Two-electron density-matrix bounds for isocyanic acid (HNCO), (12e, 10o)

The model geometry is planar Cs, with these bond lengths in Å: C–N 1.21; C–O 1.16; N–H 0.99. Angles: N–C–O 180°, H–N–C 133°. H is the Coulomb Hamiltonian of 12 electrons in the 10 natural orbitals of a ¹A′ CASSCF/cc-pVDZ solution, with 5 inner orbitals (5 a′) kept full. This finite model is defined by its integrals in double precision, and its lower bounds say nothing about the continuum.

Orbitals (Cs labels; main atomic weights):
1 (a′): σ(C–N, N–H); N 2s 58%, C 2p 19%
2 (a″): π(C–O); O 2p 56%, C 2p 36%
3 (a′): in-plane π(C–N, C–O); C 2p 35%, N 2p 31%, O 2p 27%
4 (a′): σ(C–N, N–H); N 2p 52%, H 1s 22%
5 (a′): nonbonding; N 2p 49%, O 2p 45%
6 (a″): mixed π; N 2p 66%, O 2p 26%
7 (a″): π*(C–N, C–O); C 2p 55%, N 2p 26%
8 (a′): in-plane π*(C–N, C–O); C 2p 57%, O 2p 21%
9 (a′): σ*(C–N); C 2s 34%, N 2s 29%, N 2p 14%
10 (a′): σ*(N–H); H 1s 50%, N 2p 33%

The determinant Φ with occupations |2222220000⟩ lies at −167.7699 hartree. E is H's lowest singlet eigenvalue, in millihartree (mEh) from there, and −E will be called the correlation energy. How closely does each positivity condition bound E, and what does it forbid?

Energy bounds are rounded outwards (lower ones down, upper ones up). The gaps and percentages that follow come from the printed numbers, and are rounded down where marked ≥.

⟨H⟩ is linear in the one- and two-electron density matrices (the moments), so its minimum under conditions that every state obeys is a lower bound, here certified in interval arithmetic. The minimizing moments are called the optimum. With annihilators a, occupations n = a†a and their total N, ⟨B†B⟩ ≥ 0 for any linear combination B of monomials aa (D), a†a† (Q) or a†a (G). For aaa (T1) or a†aa (T2), the three-electron terms cancel in ⟨B†B + BB†⟩ ≥ 0. The moments are spin-invariant, and obey the sum rules ⟨X(N − 12)⟩ = ⟨XS_z⟩ = 0 for X = 1 or a†a. So the 12 electrons form 21 singlet and 45 triplet pairs, and the 8 holes 10 and 18. The 1,391 distinct moments fill blocks of these sizes.
operators | A′ | A″
D, Q, spin 0 | 34 | 21
D, Q, spin 1 | 24 | 21
G, spin 0 | 58 | 42
G, spin 1 | 58 | 42
T1, spin 1/2 | 175 | 155
T1, spin 3/2 | 56 | 64
T2, spin 1/2 | 532 | 468
T2, spin 3/2 | 231 | 219

H couples Φ by V = 196 mEh to a function with occupations |2222111100⟩ that lies Δ = 1233 above it, so those two alone reach about Δ/2 − √(V² + Δ²/4) = −30. Full CI (7,028 ¹A′ functions) gives a state Ψ with the leading weights |2222220000⟩ 0.924, |2222111100⟩ 0.014, |2222202000⟩ 0.0085, |2222020200⟩ 0.0078, |2112221100⟩ 0.0044, |2022222000⟩ 0.0029 and occupations 1.988, 1.983, 1.978, 1.978, 1.958, 1.956, 0.061, 0.060, 0.020, 0.018. Ψ proves E ≤ −145.237 and is numerically exact, so a lower bound's gap to that is its own slack. Among cheaper upper bounds, CISD (175 functions) gives −131.0, CISDT (921 functions) gives −138.4 and CISDTQ (2,795 functions) gives −144.63.

In the ladder, Pauli caps each spin orbital at one electron. An eigenvalue is the least value of a condition's mean square over B with coefficients of norm 1, and the last column has those below −10⁻⁵ of the next two conditions, at each optimum.
conditions | E ≥ | gap | gap over −E | seconds | eigenvalues
D | −13913 | 13767.763 | 9480% | 1.4 | Q −5.0, G −30
D+Pauli | −9993 | 9847.763 | 6780% | 1.3 | Q −1.0, G −8.1
DQ | −1206 | 1060.763 | 730% | 1.8 | G −2.1, T1 −0.44
DG | −193.8 | 48.563 | 33% | 2.3 | Q −0.052, T1 −0.046
DQG | −165.03 | 19.793 | 14% | 2.9 | T1 −0.0068, T2 −0.012
DQG+T1 | −156.36 | 11.123 | 7.7% | 5.3 | T2 −0.0068
DQG+T2 | −145.943 | 0.706 | 0.49% | 45 | –
DQG+T1+T2 | −145.943 | 0.706 | 0.49% | 50 | –

D alone lets orbital 1 [σ(C–N, N–H)] hold 4.68 electrons, and Pauli closes 28% of the D gap.

The D+Pauli optimum violates Q, for example on orbitals 1, 4 [σ(C–N, N–H)]. Take B₁ = a†₁↑a†₄↓ and B₂ = a†₁↓a†₄↑.
rounded mean of | Ψ | D+Pauli
B₁†B₁ = (1−n₁↑)(1−n₄↓) = 1 − n₁↑ − n₄↓ + n₁↑n₄↓ | 0.001 | −0.101
B₂†B₂ = (1−n₁↓)(1−n₄↑) = 1 − n₁↓ − n₄↑ + n₁↓n₄↑ | 0.001 | −0.101
B₁†B₂ = a₄↓a₁↑a†₁↓a†₄↑ = a†₁↓a†₄↑a₄↓a₁↑ | −0.001 | 0.669
The last column's −0.101 for B₁ is already impossible, and the cross term makes it worse. For B = B₁ − B₂, ⟨B†B⟩ = −0.101 − 0.101 − 2×0.669 = −1.540, against 0.004 in Ψ. In all, Q closes 89% of the D+Pauli gap. Imposing this 2×2 block alone gives E ≥ −9946, or 0.5% of the gain from Q. All of Q on these 2 orbitals gives E ≥ −9837, or 1.8% of that gain.

The DQ optimum violates G, for example on orbitals 2 [π(C–O)], 5 [nonbonding], 7 [π*(C–N, C–O)] and 10 [σ*(N–H)]. Take B₁ = a†₂↑a₅↓ and B₂ = a†₇↑a₁₀↓.
rounded mean of | Ψ | DQ
B₁†B₁ = (1−n₂↑)n₅↓ = n₅↓ − n₂↑n₅↓ | 0.008 | 0.135
B₂†B₂ = (1−n₇↑)n₁₀↓ = n₁₀↓ − n₇↑n₁₀↓ | 0.007 | 0.121
B₁†B₂ = a†₅↓a₂↑a†₇↑a₁₀↓ = a†₅↓a†₇↑a₁₀↓a₂↑ | 0.000 | −0.281
In the last column the cross term's size exceeds the Cauchy–Schwarz limit √(0.135×0.121) = 0.128. For B = B₁ + B₂, ⟨B†B⟩ = 0.135 + 0.121 − 2×0.281 = −0.306, against 0.015 in Ψ. In all, G closes 98% of the DQ gap. Imposing this 2×2 block alone gives E ≥ −1204, or 0.2% of the gain from G. All of G on these 4 orbitals gives E ≥ −1199, or 0.7% of that gain.

The DG optimum violates Q, for example on orbitals 2 [π(C–O)], 6 [mixed π] and 7 [π*(C–N, C–O)]. Take B₁ = a†₇↑a†₇↓, B₂ = a†₆↑a†₆↓ and B₃ = a†₂↑a†₂↓.
rounded mean of | Ψ | DG
B₁†B₁ = (1−n₇↑)(1−n₇↓) = 1 − n₇↑ − n₇↓ + n₇↑n₇↓ | 0.953 | 0.946
B₂†B₂ = (1−n₆↑)(1−n₆↓) = 1 − n₆↑ − n₆↓ + n₆↑n₆↓ | 0.010 | 0.015
B₃†B₃ = (1−n₂↑)(1−n₂↓) = 1 − n₂↑ − n₂↓ + n₂↑n₂↓ | 0.003 | 0.007
B₁†B₂ = a₇↓a₇↑a†₆↑a†₆↓ = a†₆↑a†₆↓a₇↓a₇↑ | −0.092 | −0.123
B₁†B₃ = a₇↓a₇↑a†₂↑a†₂↓ = a†₂↑a†₂↓a₇↓a₇↑ | −0.053 | −0.100
B₂†B₃ = a₆↓a₆↑a†₂↑a†₂↓ = a†₂↑a†₂↓a₆↓a₆↑ | 0.005 | −0.006
For B = B₁ + 3B₂ + 3B₃, the last column gives ⟨B†B⟩ = 0.946 + 9×0.015 + 9×0.007 − 6×0.123 − 6×0.100 − 18×0.006 = −0.302, against 0.290 in Ψ. In all, Q closes 59% of the DG gap. Imposing this 3×3 block alone gives E ≥ −193.0, or 2.8% of the gain from Q. All of Q on these 3 orbitals gives E ≥ −191.2, or 9.0% of that gain.

The DQG optimum violates T1, for example on orbitals 3 [in-plane π(C–N, C–O)], 4 [σ(C–N, N–H)], 6 [mixed π] and 10 [σ*(N–H)]. Take B₁ = a₁₀↑a₆↓a₃↑ and B₂ = a₁₀↑a₆↓a₄↑ (braces are anticommutators).
rounded mean of | Ψ | DQG
{B₁†, B₁} = n₃↑n₆↓n₁₀↑ + (1−n₃↑)(1−n₆↓)(1−n₁₀↑) = 1 − n₃↑ − n₆↓ − n₁₀↑ + n₃↑n₆↓ + n₃↑n₁₀↑ + n₆↓n₁₀↑ | 0.0080 | 0.0062
{B₂†, B₂} = n₄↑n₆↓n₁₀↑ + (1−n₄↑)(1−n₆↓)(1−n₁₀↑) | 0.0025 | −0.0003
{B₁†, B₂} = [n₆↓n₁₀↑ − (1−n₆↓)(1−n₁₀↑)]a†₃↑a₄↑ = −(1 − n₆↓ − n₁₀↑)a†₃↑a₄↑ | 0.0014 | 0.0021
The last column's −0.0003 for B₂ is already impossible, and the cross term makes it worse. For B = B₁ − 2B₂, ⟨B†B + BB†⟩ = 0.0062 − 4×0.0003 − 4×0.0021 = −0.0034, against 0.0124 in Ψ. In all, T1 closes 44% of the DQG gap. Imposing this 2×2 block alone gives E ≥ −165.01, or 0.2% of the gain from T1. All of T1 on these 4 orbitals gives E ≥ −165.00, or 0.3% of that gain.

The DQG optimum violates T2, for example on orbitals 4 [σ(C–N, N–H)], 7 [π*(C–N, C–O)], 9 [σ*(C–N)] and 10 [σ*(N–H)]. Take B₁ = a†₇↓a₉↑a₄↓ and B₂ = a†₇↓a₁₀↑a₄↓.
rounded mean of | Ψ | DQG
{B₁†, B₁} = n₄↓(1−n₇↓)n₉↑ + (1−n₄↓)n₇↓(1−n₉↑) = n₇↓ − n₄↓n₇↓ + n₄↓n₉↑ − n₇↓n₉↑ | 0.0068 | 0.0035
{B₂†, B₂} = n₄↓(1−n₇↓)n₁₀↑ + (1−n₄↓)n₇↓(1−n₁₀↑) | 0.0047 | 0.0012
{B₁†, B₂} = [n₄↓(1−n₇↓) − (1−n₄↓)n₇↓]a†₉↑a₁₀↑ = (n₄↓ − n₇↓)a†₉↑a₁₀↑ | −0.0007 | −0.0031
In the last column the cross term's size exceeds the Cauchy–Schwarz limit √(0.0035×0.0012) = 0.0020. For B = B₁ + B₂, ⟨B†B + BB†⟩ = 0.0035 + 0.0012 − 2×0.0031 = −0.0015, against 0.0101 in Ψ. In all, T2 closes 96% of the DQG gap. Imposing this 2×2 block alone gains next to nothing. All of T2 on these 4 orbitals gives E ≥ −164.92, or 0.6% of the gain from T2.

The DQG+T1 optimum violates T2, for example on orbitals 2 [π(C–O)], 5 [nonbonding], 6 [mixed π], 7 [π*(C–N, C–O)] and 8 [in-plane π*(C–N, C–O)]. Take B₁ = a†₅↓a₈↑a₆↑, B₂ = a†₈↓a₈↑a₇↑ and B₃ = a†₂↓a₇↑a₂↑, with {B₁†, B₃} = 0.
rounded mean of | Ψ | DQG+T1
{B₁†, B₁} = (1−n₅↓)n₆↑n₈↑ + n₅↓(1−n₆↑)(1−n₈↑) = n₅↓ − n₅↓n₆↑ − n₅↓n₈↑ + n₆↑n₈↑ | 0.02206 | 0.02537
{B₂†, B₂} = n₇↑n₈↑(1−n₈↓) + (1−n₇↑)(1−n₈↑)n₈↓ | 0.01257 | 0.00890
{B₃†, B₃} = n₂↑(1−n₂↓)n₇↑ + (1−n₂↑)n₂↓(1−n₇↑) | 0.00100 | 0.00120
{B₁†, B₂} = [n₈↑ + (1−n₈↑)]a†₆↑a†₈↓a₇↑a₅↓ = a†₆↑a†₈↓a₇↑a₅↓ | 0.01188 | 0.01285
{B₂†, B₃} = −[n₇↑ + (1−n₇↑)]a†₂↓a†₈↑a₈↓a₂↑ = −a†₂↓a†₈↑a₈↓a₂↑ | −0.00068 | −0.00205
For B = B₁ − 2B₂ − 3B₃, the last column gives ⟨B†B + BB†⟩ = 0.02537 + 4×0.00890 + 9×0.00120 − 4×0.01285 − 12×0.00205 = −0.00423, against 0.02566 in Ψ. In all, T2 closes 94% of the DQG+T1 gap. Imposing this 3×3 block alone gains next to nothing. All of T2 on these 5 orbitals gives E ≥ −156.31, or 0.5% of the gain from T2.

The optima's moments, here and above, are uncertified. In this selection, n with no arrow counts both spins, and S is an orbital's spin.
rounded mean of | Ψ | DQG+T1+T2 | DQG+T1 | DQG | DQ
n₁ | 1.988 | 1.988 | 1.987 | 1.984 | 1.782
n₂ | 1.983 | 1.982 | 1.978 | 1.978 | 1.572
n₃ | 1.978 | 1.978 | 1.975 | 1.974 | 1.563
n₄ | 1.978 | 1.978 | 1.977 | 1.974 | 1.569
n₅ | 1.958 | 1.958 | 1.952 | 1.951 | 1.311
n₆ | 1.956 | 1.955 | 1.949 | 1.948 | 1.379
n₇ | 0.061 | 0.062 | 0.067 | 0.072 | 0.724
n₈ | 0.060 | 0.061 | 0.069 | 0.071 | 0.871
n₉ | 0.020 | 0.020 | 0.025 | 0.024 | 0.519
n₁₀ | 0.018 | 0.018 | 0.022 | 0.025 | 0.710
a†₇↑a†₇↓a₆↓a₆↑ | −0.092 | −0.093 | −0.099 | −0.099 | −0.314
a†₈↑a†₈↓a₅↓a₅↑ | −0.088 | −0.089 | −0.098 | −0.102 | −0.105
a†₇↑a†₇↓a₂↓a₂↑ | −0.053 | −0.054 | −0.066 | −0.066 | −0.065
S₆·S₇ | −0.015 | −0.015 | −0.015 | −0.017 | 0.068
S₅·S₈ | −0.014 | −0.014 | −0.014 | −0.015 | 0.043

So −145.943 ≤ E ≤ −145.237. CISD provably holds at least 131.0/165.03 ≥ 79.3% of the correlation energy by DQG, and 131.0/145.943 ≥ 89.7% by DQG+T1+T2.